Keeping one direction of a positive remainder for a linear-plus-quadratic potential in three dimensions

(a) A particle in three dimensions has H = −∇² + V with V = r²/4 + 2r (ħ²/2m = 1). E₀ is its lowest energy. Compare V with a solvable potential, then improve that bound by the Cauchy–Schwarz inequality.
(b) As in (a), with V = r²/4 + 9r.

Bounds are rounded outwards (lower ones down, upper ones up). Percentages come from the rounded numbers as printed.

(a) The ground state has no node, so work among radial states. Here ∇²ψ = ψ″ + 2ψ′/r, with weight r².

With the Coulomb potential V₀ = −2/r, H₀ has levels eₙ = −1/(n + 1)². It has φ = e^(−r) at energy e₀ = −1 and a gap Δ = 3/4 above it. The remainder P = V − V₀ − 4 is nonnegative,
  r(V − V₀ − 4) = r³/4 + 2r² − 4r + 2 = 2(r − 1)² + r³/4 ≥ 0
and dropping it gives E₀ ≥ −1 + 4 = 3.

Keep instead P ≥ |Pφ⟩⟨Pφ|/⟨P⟩ and H₀ ≥ e₀ + Δ(1 − |φ⟩⟨φ|). Their sum exceeds e₀ by at least the lower eigenvalue δ of a 2 × 2 matrix on the span of φ and Pφ, with trace Δ + ⟨P²⟩/⟨P⟩ and determinant Δ⟨P⟩. Averaging over the normalized φ², ⟨rⁿ⁺¹⟩/⟨rⁿ⟩ = (n + 3)/2, so ⟨1/r²⟩ = 2, ⟨1/r⟩ = 1, ⟨r⟩ = 3/2, ⟨r²⟩ = 3, ⟨r³⟩ = 15/2 and ⟨r⁴⟩ = 45/2. Then
  ⟨P⟩ = ⟨r²/4 + 2r − 4 + 2/r⟩ = 3/4 + 3 − 4 + 2 = 7/4
  ⟨P²⟩ = ⟨r⁴/16 + r³ + 2r² − 15r + 24 − 16/r + 4/r²⟩ = 45/32 + 15/2 + 6 − 45/2 + 24 − 16 + 8 = 269/32
  trace = 3/4 + (269/32)/(7/4) = 311/56 and determinant = 21/16
so E₀ ≥ 3 + δ = 3 + 311/112 − √((311/112)² − 21/16) > 3.247. From above, φ itself gives E₀ ≤ 3 + 7/4 = 19/4 = 4.75.

The state ψ = e^(−a²r²/2) has ⟨rⁿ⁺²⟩/⟨rⁿ⟩ = (n + 3)/(2a²) and ⟨r⟩ = 2/(√π·a), and kinetic energy 3a²/2. So ⟨H⟩ = 3a²/2 + 3/(8a²) + 4/(√π·a), which has a minimum near a = 1.00, and a = 1 gives E₀ ≤ 3/2 + 3/8 + 4/√π = 15/8 + 4/√π < 4.132.

So 3.247 ≤ E₀ ≤ 4.132, a gap of 21% of the zero-point energy. Numerically (uncertified) E₀ ≈ 4.1248. On the same scale the lower bounds 3.000 and 3.247 miss it by 27% and 21%, and the upper bounds 4.750 and 4.132 by 15% and 0.17%. The projection recovers 22% of what dropping P lost. Temple's inequality can't use this φ and this gap, because ⟨P⟩ ≥ Δ.

(b) With the Coulomb potential V₀ = −3/r, H₀ has levels eₙ = −9/(4(n + 1)²). It has φ = e^(−3r/2) at energy e₀ = −9/4 and a gap Δ = 27/16 above it. The remainder P = V − V₀ − 10 is nonnegative,
  r(V − V₀ − 10) = r³/4 + 9r² − 10r + 3 = (25/3)(r − 3/5)² + r³/4 + 2r²/3 ≥ 0
and dropping it gives E₀ ≥ −9/4 + 10 = 31/4.

Averaging over the normalized φ², ⟨rⁿ⁺¹⟩/⟨rⁿ⟩ = (n + 3)/3, so ⟨1/r²⟩ = 9/2, ⟨1/r⟩ = 3/2, ⟨r⟩ = 1, ⟨r²⟩ = 4/3, ⟨r³⟩ = 20/9 and ⟨r⁴⟩ = 40/9. Then
  ⟨P⟩ = ⟨r²/4 + 9r − 10 + 3/r⟩ = 1/3 + 9 − 10 + 9/2 = 23/6
  ⟨P²⟩ = ⟨r⁴/16 + 9r³/2 + 76r² − 357r/2 + 154 − 60/r + 9/r²⟩ = 5/18 + 10 + 304/3 − 357/2 + 154 − 90 + 81/2 = 677/18
  trace = 27/16 + (677/18)/(23/6) = 12695/1104 and determinant = 207/32
so E₀ ≥ 31/4 + δ = 31/4 + 12695/2208 − √((12695/2208)² − 207/32) > 8.343. From above, φ itself gives E₀ ≤ 31/4 + 23/6 = 139/12 < 11.584.

The state ψ = e^(−a²r²/2) has ⟨rⁿ⁺²⟩/⟨rⁿ⟩ = (n + 3)/(2a²) and ⟨r⟩ = 2/(√π·a), and kinetic energy 3a²/2. So ⟨H⟩ = 3a²/2 + 3/(8a²) + 18/(√π·a), which has a minimum near a = 1.53, and a = 3/2 gives E₀ ≤ 27/8 + 1/6 + 12/√π = 85/24 + 12/√π < 10.312.

So 8.343 ≤ E₀ ≤ 10.312, a gap of 19% of the zero-point energy. Numerically (uncertified) E₀ ≈ 10.2821. On the same scale the lower bounds 7.750 and 8.343 miss it by 25% and 19%, and the upper bounds 11.584 and 10.312 by 13% and 0.29%. The projection recovers 23% of what dropping P lost. Temple's inequality can't use this φ and this gap, because ⟨P⟩ ≥ Δ.